A sum of squares for two coupled anharmonic coordinates

(a) A particle in two dimensions has H = −∇² + V with V = x⁴ + 4y⁴ + xy²/2 − x² (ħ²/2m = 1). E₀ is its lowest energy. Enclose E₀ between a sum of squares and a Gaussian.
(b) As in (a), with V = x⁴ + 4y⁴ + xy² − x².
(c) As in (a), with V = x⁴ + 4y⁴ + 2xy² − x².

Bounds are rounded outwards (lower ones down, upper ones up). Gaps and percentages come from the rounded numbers as printed.

(a) For any real vector field W, H = ΣAᵢ†Aᵢ + U with Aᵢ = ∂ᵢ + Wᵢ and U = V + div W − |W|². So E₀ ≥ min U.

W = (x, y) has div W = 2 and |W|² = x² + y², so
  U = x⁴ + 4y⁴ + xy²/2 − 2x² − y² + 2
    = (x² − y²/4 − 1)² + (63/16)(y² − 16/63)² + (1/2)(xy + y/2)² + 3y²/8 + 47/63
and E₀ ≥ 47/63 > 0.74.

W = (x/2, 3y/2) has div W = 2 and |W|² = x²/4 + 9y²/4, so
  U = x⁴ + 4y⁴ + xy²/2 − 5x²/4 − 9y²/4 + 2
    = (x² − 3/4)² + 4(y² + x/16 − 9/32)² + (15/64)(x + 3/10)² + 11/10
and E₀ ≥ 11/10 = 1.1.

W = (2x/3 + 1/6, 5y/3) has div W = 7/3 and |W|² = 4x²/9 + 25y²/9 + 2x/9 + 1/36, so
  U = x⁴ + 4y⁴ + xy²/2 − 13x²/9 − 25y²/9 − 2x/9 + 83/36
    = (x² − 29/36)² + 4(y² + x/16 − 25/72)² + (29/192)(x − 14/87)² + 43991/37584
and E₀ ≥ 43991/37584 > 1.17.

Upper bound. Let ψ² be Gaussian with variances (α, β) and mean (x₀, 0), so that its kinetic energy is 1/(4α) + 1/(4β). Here ⟨V⟩ = x₀⁴ + 6x₀²α + 3α² + 12β² + x₀β/2 − x₀² − α. With α = 2/5, β = 1/5 and x₀ = 0, E₀ ≤ (5/8 + 5/4) + (12/25 + 12/25 − 2/5) = 487/200 < 2.44.

So 1.17 ≤ E₀ ≤ 2.44, a gap of 49% of the zero-point energy (2.59). Numerically (uncertified) E₀ ≈ 2.337. On the same scale the lower bounds 0.74, 1.10 and 1.17 miss it by 62%, 48% and 45%, and the upper by 4.0%.

(b) W = (x, y) has div W = 2 and |W|² = x² + y², so
  U = x⁴ + 4y⁴ + xy² − 2x² − y² + 2
    = (x² − y²/4 − 1)² + (63/16)(y² − 16/63)² + (1/2)(xy + y)² + 47/63
and E₀ ≥ 47/63 > 0.74.

W = (x/2, 3y/2) has div W = 2 and |W|² = x²/4 + 9y²/4, so
  U = x⁴ + 4y⁴ + xy² − 5x²/4 − 9y²/4 + 2
    = (x² − y²/8 − 3/4)² + (255/64)(y² + 16x/255 − 86/255)² + (1/4)(xy + y)² + (239/1020)(x + 86/239)² + 228/239
and E₀ ≥ 228/239 > 0.95.

W = (x/2 + 1/4, 3y/2) has div W = 2 and |W|² = x²/4 + 9y²/4 + x/4 + 1/16, so
  U = x⁴ + 4y⁴ + xy² − 5x²/4 − 9y²/4 − x/4 + 31/16
    = (x² − 17/24)² + 4(y² + x/8 − 29/96)² + (5/48)(x + 1/4)² + y²/6 + 613/576
and E₀ ≥ 613/576 > 1.06.

W = (y² + x/2, 3y/2) has div W = 2 and |W|² = y⁴ + xy² + x²/4 + 9y²/4, so
  U = x⁴ + 3y⁴ − 5x²/4 − 9y²/4 + 2
    = (x² − 5/8)² + 3(y² − 3/8)² + 19/16
and E₀ ≥ 19/16 > 1.18.

Upper bound. Here ⟨V⟩ = x₀⁴ + 6x₀²α + 3α² + 12β² + x₀β − x₀² − α. With α = 2/5, β = 1/5 and x₀ = 0, E₀ ≤ (5/8 + 5/4) + (12/25 + 12/25 − 2/5) = 487/200 < 2.44.

So 1.18 ≤ E₀ ≤ 2.44, a gap of 48% of the zero-point energy (2.61). Numerically (uncertified) E₀ ≈ 2.327. On the same scale the lower bounds 0.74, 0.95, 1.06 and 1.18 miss it by 61%, 53%, 49% and 44%, and the upper by 4.3%.

(c) W = (x, y) has div W = 2 and |W|² = x² + y², so
  U = x⁴ + 4y⁴ + 2xy² − 2x² − y² + 2
    = (x² − y²/2 − 1)² + (15/4)(y² − 2/5)² + (xy + y)² + 2/5
and E₀ ≥ 2/5 = 0.4.

W = (x/2, y) has div W = 3/2 and |W|² = x²/4 + y², so
  U = x⁴ + 4y⁴ + 2xy² − 5x²/4 − y² + 3/2
    = (x² − 7/8)² + 4(y² + x/4 − 1/8)² + (1/4)(x + 1/2)² + 39/64
and E₀ ≥ 39/64 > 0.60.

W = (2x/3 + 1/3, 4y/3) has div W = 2 and |W|² = 4x²/9 + 16y²/9 + 4x/9 + 1/9, so
  U = x⁴ + 4y⁴ + 2xy² − 13x²/9 − 16y²/9 − 4x/9 + 17/9
    = (x² − 8/9)² + 4(y² + x/4 − 2/9)² + x²/12 + 73/81
and E₀ ≥ 73/81 > 0.90.

W = (y² + x, 3y/2) has div W = 5/2 and |W|² = y⁴ + 2xy² + x² + 9y²/4, so
  U = x⁴ + 3y⁴ − 2x² − 9y²/4 + 5/2
    = (x² − 1)² + 3(y² − 3/8)² + 69/64
and E₀ ≥ 69/64 > 1.07.

Upper bound. Here ⟨V⟩ = x₀⁴ + 6x₀²α + 3α² + 12β² + 2x₀β − x₀² − α. With α = 2/5, β = 1/5 and x₀ = −1/5, E₀ ≤ (5/8 + 5/4) + (361/625 + 12/25 − 2/25 − 11/25) = 12063/5000 < 2.42.

So 1.07 ≤ E₀ ≤ 2.42, a gap of 51% of the zero-point energy (2.67). Numerically (uncertified) E₀ ≈ 2.284. On the same scale the lower bounds 0.40, 0.60, 0.90 and 1.07 miss it by 71%, 63%, 52% and 45%, and the upper by 5.1%.